Single positivity conditions for spinless fermions on a triangle with a tail

The c are fermion operators, and n = c†c. There are N particles. Enclose the lowest eigenvalue E₀ of
  (a) H = 8n₁n₂ + 3n₁n₃ + 3n₂n₃ + 8n₃n₄ + (c†₁c₂ − c†₁c₃ − c†₂c₃ − c†₃c₄ + h.c.); N = 2
  (b) H = 8n₁n₂ + 8n₁n₃ + 8n₂n₃ + 8n₃n₄ − (c†₁c₂ + c†₁c₃ + c†₂c₃ + c†₃c₄ + h.c.); N = 2

Bounds are rounded outwards (lower ones down, upper ones up). Percentages come from the rounded numbers as printed.

(a) H is unchanged by complex conjugation and the site permutation (1 2). Average the ground state over the group that these generate, and write ≃ between operators that then have equal means. Then H ≃ 2c†₁c₂ − 4c†₁c₃ − 2c†₃c₄ + 8n₁n₂ + 6n₁n₃ + 8n₃n₄. The aim is to write this as a constant plus positive multiples of operators P with ⟨P⟩ ≥ 0. Below, |A|² is A†A. The standard conditions D, Q and G are A†A for A made of cc, c†c† and c†c, while T1 and T2 are A†A + AA† for ccc and c†cc.

With inequalities on single sites and bonds, the operators are
  P₁ = n₁n₂ (D)
  P₂ = (1 − n₁)(1 − n₂) = 1 − n₁ − n₂ + n₁n₂ ≃ 1 − 2n₁ + n₁n₂ (Q)
  P₃ = |n₁(1 − n₂) + c†₁c₂|² = n₁ + n₂ − 2n₁n₂ + (c†₁c₂ + h.c.) ≃ 2n₁ + 2c†₁c₂ − 2n₁n₂
  P₄ = n₁n₃ (D)
  P₅ = (1 − n₁)(1 − n₃) = 1 − n₁ − n₃ + n₁n₃ (Q)
  P₆ = |n₁(1 − n₃) − c†₁c₃|² = n₁ + n₃ − 2n₁n₃ − (c†₁c₃ + h.c.) ≃ n₁ + n₃ − 2c†₁c₃ − 2n₁n₃
  P₇ = n₃n₄ (D)
  P₈ = (1 − n₃)(1 − n₄) = 1 − n₃ − n₄ + n₃n₄ (Q)
  P₉ = |n₃(1 − n₄) − c†₃c₄|² = n₃ + n₄ − 2n₃n₄ − (c†₃c₄ + h.c.) ≃ n₃ + n₄ − 2c†₃c₄ − 2n₃n₄
Then H ≃ 9P₁ + P₂ + P₃ + 8P₄ + 2P₅ + 2P₆ + 9P₇ + P₈ + P₉ − 4, so E₀ ≥ −4.

Allowing triangles too, the new operators are
  P₁₀ = Σn − 2 ≃ −2 + 2n₁ + n₃ + n₄ (mean 0)
  P₁₁ = |2n₃(1 − n₄) − c†₃c₄|² = 4n₃ + n₄ − 5n₃n₄ − (2c†₃c₄ + h.c.) ≃ 4n₃ + n₄ − 4c†₃c₄ − 5n₃n₄
  P₁₂ = |3n₃(1 − n₄) − c†₃c₄|² = 9n₃ + n₄ − 10n₃n₄ − (3c†₃c₄ + h.c.) ≃ 9n₃ + n₄ − 6c†₃c₄ − 10n₃n₄
  P₁₃ = |c₁ + c₂ − c₃|² = n₁ + n₂ + n₃ + (c†₁c₂ − c†₁c₃ − c†₂c₃ + h.c.) ≃ 2n₁ + n₃ + 2c†₁c₂ − 4c†₁c₃
  P₁₄ = n₁n₂n₃ + (1 − n₁)(1 − n₂)(1 − n₃) = 1 − n₁ − n₂ − n₃ + n₁n₂ + n₁n₃ + n₂n₃ ≃ 1 − 2n₁ − n₃ + n₁n₂ + 2n₁n₃ (T1)
Then 7H ≃ 35P₁ + 59P₇ + 17P₈ + 14P₁₀ + 2P₁₁ + P₁₂ + 7P₁₃ + 21P₁₄ − 10, so E₀ ≥ −10/7 ≥ −1.4286.

For an upper bound, take the state (unnormalized; a ket lists its sites' occupations, and its own creation operators stand in the order of those sites):
  |1010⟩ + 3|1001⟩ − |0110⟩ − 3|0101⟩ on sites 1, 2, 3 and 4, with ⟨c†₁c₂⟩ = −1/2, ⟨c†₁c₃⟩ = ⟨c†₂c₃⟩ = ⟨n₁n₂⟩ = ⟨n₃n₄⟩ = 0, ⟨c†₃c₄⟩ = 3/10, ⟨n₁n₃⟩ = ⟨n₂n₃⟩ = 1/20
This gives 2·(−1/2) − 2·(3/10) = −8/5 from the hopping and 6·(1/20) = 3/10 from the interaction. So ⟨H⟩ = −13/10 = −1.3.

Hence −1.4286 ≤ E₀ ≤ −1.3, a gap of 8.0% of the energy that the trial state gains by hopping (1.6). Numerically (uncertified) E₀ ≈ −1.3218, so the lower bound has 83% of the slack.

(b) Average as before. Then H ≃ −2c†₁c₂ − 4c†₁c₃ − 2c†₃c₄ + 8n₁n₂ + 16n₁n₃ + 8n₃n₄.

With inequalities on single sites and bonds, the operators are
  P₁ = n₁n₂ (D)
  P₂ = (1 − n₁)(1 − n₂) = 1 − n₁ − n₂ + n₁n₂ ≃ 1 − 2n₁ + n₁n₂ (Q)
  P₃ = |n₁(1 − n₂) − c†₁c₂|² = n₁ + n₂ − 2n₁n₂ − (c†₁c₂ + h.c.) ≃ 2n₁ − 2c†₁c₂ − 2n₁n₂
  P₄ = n₁n₃ (D)
  P₅ = (1 − n₁)(1 − n₃) = 1 − n₁ − n₃ + n₁n₃ (Q)
  P₆ = |n₁(1 − n₃) − c†₁c₃|² = n₁ + n₃ − 2n₁n₃ − (c†₁c₃ + h.c.) ≃ n₁ + n₃ − 2c†₁c₃ − 2n₁n₃
  P₇ = n₃n₄ (D)
  P₈ = (1 − n₃)(1 − n₄) = 1 − n₃ − n₄ + n₃n₄ (Q)
  P₉ = |n₃(1 − n₄) − c†₃c₄|² = n₃ + n₄ − 2n₃n₄ − (c†₃c₄ + h.c.) ≃ n₃ + n₄ − 2c†₃c₄ − 2n₃n₄
Then H ≃ 9P₁ + P₂ + P₃ + 18P₄ + 2P₅ + 2P₆ + 9P₇ + P₈ + P₉ − 4, so E₀ ≥ −4.

Allowing triangles too, the new operators are
  P₁₀ = Σn − 2 ≃ −2 + 2n₁ + n₃ + n₄ (mean 0)
  P₁₁ = |n₁(1 − n₃) − 3c†₁c₃|² = n₁ + 9n₃ − 10n₁n₃ − (3c†₁c₃ + h.c.) ≃ n₁ + 9n₃ − 6c†₁c₃ − 10n₁n₃
  P₁₂ = |3n₃(1 − n₄) − c†₃c₄|² = 9n₃ + n₄ − 10n₃n₄ − (3c†₃c₄ + h.c.) ≃ 9n₃ + n₄ − 6c†₃c₄ − 10n₃n₄
  P₁₃ = |5n₃(1 − n₄) − c†₃c₄|² = 25n₃ + n₄ − 26n₃n₄ − (5c†₃c₄ + h.c.) ≃ 25n₃ + n₄ − 10c†₃c₄ − 26n₃n₄
  P₁₄ = n₁n₂n₃ + (1 − n₁)(1 − n₂)(1 − n₃) = 1 − n₁ − n₂ − n₃ + n₁n₂ + n₁n₃ + n₂n₃ ≃ 1 − 2n₁ − n₃ + n₁n₂ + 2n₁n₃ (T1)
Then 24H ≃ 24P₃ + 64P₄ + 86P₇ + 214P₈ + 208P₁₀ + 16P₁₁ + 3P₁₂ + 3P₁₃ + 240P₁₄ − 38, so E₀ ≥ −19/12 ≥ −1.5834.

For an upper bound, fill the orthogonal orbitals (3, 3, 1, 3) and (−1, −1, 0, 2). Then γᵢⱼ = ⟨c†ᵢcⱼ⟩ is the sum of vᵢvⱼ/|v|² over the orbitals v, so γ₁₁ = γ₂₂ = γ₁₂ = 41/84, γ₃₃ = 1/28, γ₄₄ = 83/84, γ₁₃ = γ₂₃ = γ₃₄ = 3/28. By Wick's theorem, ⟨nᵢnⱼ⟩ = γᵢᵢγⱼⱼ − γᵢⱼ², so ⟨n₁n₂⟩ = 0, ⟨n₁n₃⟩ = ⟨n₂n₃⟩ = 1/168, ⟨n₃n₄⟩ = 1/42. This gives −2·(41/84) − 6·(3/28) = −34/21 from the hopping and 16·(1/168) + 8·(1/42) = 2/7 from the interaction. So ⟨H⟩ = −4/3 ≤ −1.3333.

Hence −1.5834 ≤ E₀ ≤ −1.3333, a gap of 15% of the energy that the trial state gains by hopping (1.619). Numerically E₀ ≈ −1.3343, so the lower bound has over 99% of the slack.